The fourth gap of the optical superlattice −0.8 cos 2x + 1.5 cos 4x − 3 cos 8x

An atom on the infinite line has H = −d²/dx² + V with V = −0.8 cos 2x + 1.5 cos 4x − 3 cos 8x, of period π, in recoil units. Bound the gap between bands 4 and 5.

Bounds are rounded outwards (lower ones down, upper ones up). Percentages, and bounds on the gap for this V, come from the printed numbers.

V is even, so by Floquet theory gap n lies between the levels aₙ and bₙ that grow out of cos nx and sin nx. Here they are a₄ and b₄, of period π. Subdividing the period proves V ≥ v = −4.51, against −5.3 from the amplitudes alone.

a₄ is the third level among 1, cos 2x, cos 4x, …, where
V × 1 = −0.8 cos 2x + 1.5 cos 4x − 3 cos 8x
V cos 2x = −0.4 + 0.75 cos 2x − 0.4 cos 4x − 0.75 cos 6x − 1.5 cos 10x
V cos 4x = 0.75 − 0.4 cos 2x − 1.5 cos 4x − 0.4 cos 6x + 0.75 cos 8x − 1.5 cos 12x
Twice the mean of f(H − E)g, for f and g up to cos 4x, is the matrix

  [−2E, −0.8, 1.5]
  [−0.8, 4.75 − E, −0.4]
  [1.5, −0.4, 14.5 − E]

At E = 14.597 its pivots in Gaussian elimination (exact in sign) are −29.2, −9.83 and −0.000126. As three are negative, min–max gives a₄ < 14.597. On the omitted waves H − E ≥ q² + v − E, where q ≥ 6 is the wave number. So the Schur complement is at least the matrix minus Σ uuᵀ/(q² + v − E), with u each wave's column of couplings. For the lower bound take E = 14.563:

omitted | u | denominator
cos 6x | (0, −0.75, −0.4) | 36 − 4.51 − 14.563 = 16.927
cos 8x | (−3, 0, 0.75) | 64 − 4.51 − 14.563 = 44.927
cos 10x | (0, −1.5, 0) | 100 − 4.51 − 14.563 = 80.927
cos 12x | (0, 0, −1.5) | 144 − 4.51 − 14.563 = 124.927

The entries that change are
(1, 1): −29.126 − 9/44.927 ≈ −29.326325
(1, 3): 1.5 + 2.25/44.927 ≈ 1.550081
(2, 2): −9.813 − 0.5625/16.927 − 2.25/80.927 ≈ −9.874034
(2, 3): −0.4 − 0.3/16.927 ≈ −0.417723
(3, 3): −0.063 − 0.16/16.927 − 0.5625/44.927 − 2.25/124.927 ≈ −0.102983

The pivots become −29.3, −9.85 and 0.000427. As only two are negative, a₄ ≥ 14.563.

b₄ is the second level among sin 2x, sin 4x, sin 6x, …, where
V sin 2x = −0.75 sin 2x − 0.4 sin 4x + 2.25 sin 6x − 1.5 sin 10x
V sin 4x = −0.4 sin 2x + 1.5 sin 4x − 0.4 sin 6x + 0.75 sin 8x − 1.5 sin 12x
V sin 6x = 2.25 sin 2x − 0.4 sin 4x − 0.4 sin 8x + 0.75 sin 10x − 1.5 sin 14x
Up to sin 6x the matrix is

  [3.25 − E, −0.4, 2.25]
  [−0.4, 17.5 − E, −0.4]
  [2.25, −0.4, 36 − E]

At E = 17.5 its pivots are −14.3, 0.0112 and −0.250. As two are negative, b₄ < 17.5. For the lower bound take E = 17.468:

omitted | u | denominator
sin 8x | (0, 0.75, −0.4) | 64 − 4.51 − 17.468 = 42.022
sin 10x | (−1.5, 0, 0.75) | 100 − 4.51 − 17.468 = 78.022
sin 12x | (0, −1.5, 0) | 144 − 4.51 − 17.468 = 122.022
sin 14x | (0, 0, −1.5) | 196 − 4.51 − 17.468 = 174.022

The entries that change are
(1, 1): −14.218 − 2.25/78.022 ≈ −14.246838
(1, 3): 2.25 + 1.125/78.022 ≈ 2.264419
(2, 2): 0.032 − 0.5625/42.022 − 2.25/122.022 ≈ 0.000175
(2, 3): −0.4 + 0.3/42.022 ≈ −0.392861
(3, 3): 18.532 − 0.16/42.022 − 0.5625/78.022 − 2.25/174.022 ≈ 18.508054

The pivots become −14.2, 0.0114 and 0.602. As only one is negative, b₄ ≥ 17.468.

So 2.871 ≤ b₄ − a₄ ≤ 2.937. With other numbers of waves in each sector:

waves | a₄ | b₄ | uncertainty/gap | time
3 | [14.563, 14.597] | [17.468, 17.500] | 2.3% | 3 ms
4 | [14.565, 14.591] | [17.469, 17.489] | 1.6% | 3 ms
5 | [14.565, 14.584] | [17.469, 17.489] | 1.3% | 3 ms
6 | [14.565, 14.584] | [17.469988, 17.470004] | 0.65% | 3 ms
7 | [14.5663093, 14.5663185] | [17.4699883, 17.4699939] | 0.00051% | 2 ms

The gap therefore lies in [2.9036698, 2.9036846].

Perturbatively, a₄ − b₄ is about twice the amplitude for scattering from wave number −4 to 4. Keeping only forward steps:
−4 → −2 → 0 → 2 → 4: (−0.4)×(−0.4)×(−0.4)×(−0.4)/(12×16×12) ≈ 1.11×10⁻⁵
−4 → −2 → 0 → 4: (−0.4)×(−0.4)×0.75/(12×16) ≈ 0.000625
−4 → −2 → 2 → 4: (−0.4)×0.75×(−0.4)/(12×12) ≈ 0.000833
−4 → 0 → 2 → 4: 0.75×(−0.4)×(−0.4)/(16×12) ≈ 0.000625
−4 → 0 → 4: 0.75×0.75/16 ≈ 0.0352
−4 → 4: −1.5
Twice their sum is about −2.93, which is 1.01 times the true value.

Changing one amplitude:

amplitude of cos 8x | a₄ − b₄
3 | [3.05, 3.06]
0 | [0.0741, 0.0742]
−1.5 | [−1.42, −1.41]
−3 | [−2.91, −2.90]
−6 | [−5.88, −5.87]
−9 | [−8.85, −8.84]

The change of sign proves that gap 4 closes for some amplitude between −1.5 and 0.